Cluster expansion of a lattice gas on the centred square lattice: how to share the energy among clusters

The infinite centred square lattice consists of the integer points (x, y), of type A where x + y is even and B where it is odd, with metric R² = x² + y². Each site has an occupation n = 0 or 1, and H = Σ V nᵢnⱼ + Σ W nᵢnⱼnₖ − Σ μ nᵢ, counting each pair once, with couplings labelled by symmetry class. W acts on every image of the right triangle (0,0), (1,0), (0,1) (2 per site).

class | R² | example | pairs per site
1 | 1 | (0,0) to (1,0), A–B | 2

Bound the ground-state energy per site, E₀, for (V₁, W, μ) = (3, 1, 14), (4, −1, 12) and (10, −3, 29).

With spatial averages θ = ⟨n⟩, P = ⟨nᵢnⱼ⟩ and T = ⟨nᵢnⱼnₖ⟩, the energy per site is E = 2V₁P₁ + 2WT − (1/2)μθ_A − (1/2)μθ_B. If a cluster's energy ε averages to E over its symmetry images, then E₀ ≥ min ε. Equal shares divide each coefficient by the number of such terms in the cluster. Optimized shares, from a linear program, move weight between terms that are congruent under the lattice's symmetries. Consistent marginals also allow differences of congruent products that are not in H, which average to zero too. Every bound is checked exactly on all states. The clusters need not be nested, and a site's letter also stands for its value.

sites | cluster | terms in θ_A, θ_B, P₁, T | states up to symmetry
5 | a (0,−1), b (−1,0), c (0,0), d (1,0), e (0,1) | 1, 4, 4, 4 | 12
6 | a (0,−1), b (−1,0), c (0,0), d (1,1), e (2,1), f (1,2) | 2, 4, 4, 2 | 24
9 | a (0,0), b (1,0), c (2,0), d (0,1), e (1,1), f (2,1), g (0,2), k (1,2), l (2,2) | 5, 4, 12, 8 | 102
10 | a (−1,−1), b (0,−1), c (−1,0), d (0,0), e (1,0), f (0,1), g (1,1), k (2,1), l (1,2), m (2,2) | 4, 6, 12, 10 | 312
13 | a (1,−2), b (0,−1), c (1,−1), d (2,−1), e (−1,0), f (0,0), g (1,0), k (2,0), l (3,0), m (0,1), o (1,1), p (2,1), r (1,2) | 4, 9, 16, 16 | 1236

The 5-site cluster can be checked by hand. The table below lists its states up to symmetry, with their sums of the terms in θ_A, θ_B, P₁, T, and their energies.
For (3, 1, 14), equal shares for (θ_A, θ_B, P₁, T) are (−7, −7/4, 3/2, 1/2), which gives ε₁ ≥ −15/2.
For (4, −1, 12), equal shares are (−6, −3/2, 2, −1/2), which gives ε₂ ≥ −6.
For (10, −3, 29), equal shares are (−29/2, −29/8, 5, −3/2), which gives ε₃ ≥ −15.

abcde | sums of its terms | 4ε₁ | 2ε₂ | 8ε₃
00000 | 0, 0, 0, 0 | 0 | 0 | 0
00001 | 0, 1, 0, 0 | −7 | −3 | −29
00011 | 0, 2, 0, 0 | −14 | −6 | −58
00100 | 1, 0, 0, 0 | −28 | −12 | −116
00101 | 1, 1, 1, 0 | −29 | −11 | −105
00111 | 1, 2, 2, 1 | −28 | −11 | −106
01010 | 0, 2, 0, 0 | −14 | −6 | −58
01011 | 0, 3, 0, 0 | −21 | −9 | −87
01110 | 1, 2, 2, 0 | −30 | −10 | −94
01111 | 1, 3, 3, 2 | −27 | −11 | −107
11011 | 0, 4, 0, 0 | −28 | −12 | −116
11111 | 1, 4, 4, 4 | −24 | −12 | −120

For (3, 1, 14), take vacancies only at (1,0), with periods (2,0), (0,2) (4-site √2×√2 cell). Its moments (θ_A, θ_B, P₁, T) are (1, 1/2, 1/2, 0), so E₀ ≤ −15/2. The table gives a lowest state of each cluster under equal shares, and its lower bounds. Gaps, in brackets, are relative to the ordering energy (a uniformly random configuration’s energy minus this one’s), −21/4 + 15/2 = 9/4. Consistent marginals gain nothing over optimized shares on these clusters. An entry “same” repeats the bound to its left.

sites | lowest state | equal | optimized
5 | 01110 | −15/2 | same
6 | 011101 | −15/2 | same
9 | 111101111 | −38/5 (4.4%) | −15/2
10 | 1110110111 | −81/10 (27%) | −15/2
13 | 1010110110101 | −155/18 (49%) | −15/2

So E₀ = −15/2. On 9 sites equal shares pick 111101111, which, averaged over the cluster's symmetries, gives ⟨be⟩ = 0 but ⟨ab⟩ = 1, although these are congruent.

For (4, −1, 12), take vacancies on type A and particles on type B. Its moments are (0, 1, 0, 0), so E₀ ≤ −6. Gaps, in brackets, are relative to the ordering energy, −17/4 + 6 = 7/4. Consistent marginals gain nothing over optimized shares on these clusters.

sites | lowest state | equal | optimized
5 | 00100 | −6 | same
6 | 001011 | −6 | same
9 | 111101111 | −97/15 (27%) | −6
10 | 1110110111 | −101/15 (42%) | −6
13 | 1010110110101 | −20/3 (38%) | −6

So E₀ = −6.

For (10, −3, 29), take the full lattice. Its moments are (1, 1, 1, 1), so E₀ ≤ −15. Gaps, in brackets, are relative to the ordering energy, −41/4 + 15 = 19/4. Consistent marginals gain nothing over optimized shares on these clusters.

sites | lowest state | equal | optimized
5 | 11111 | −15 | same
6 | 111111 | −15 | same
9 | 111101111 | −473/30 (16%) | −15
10 | 1110110111 | −977/60 (27%) | −15
13 | 1010110110101 | −287/18 (20%) | −15

So E₀ = −15.

The linear programs for the two largest clusters took 0.1 s on 10 sites and 0.5 s on 13 sites.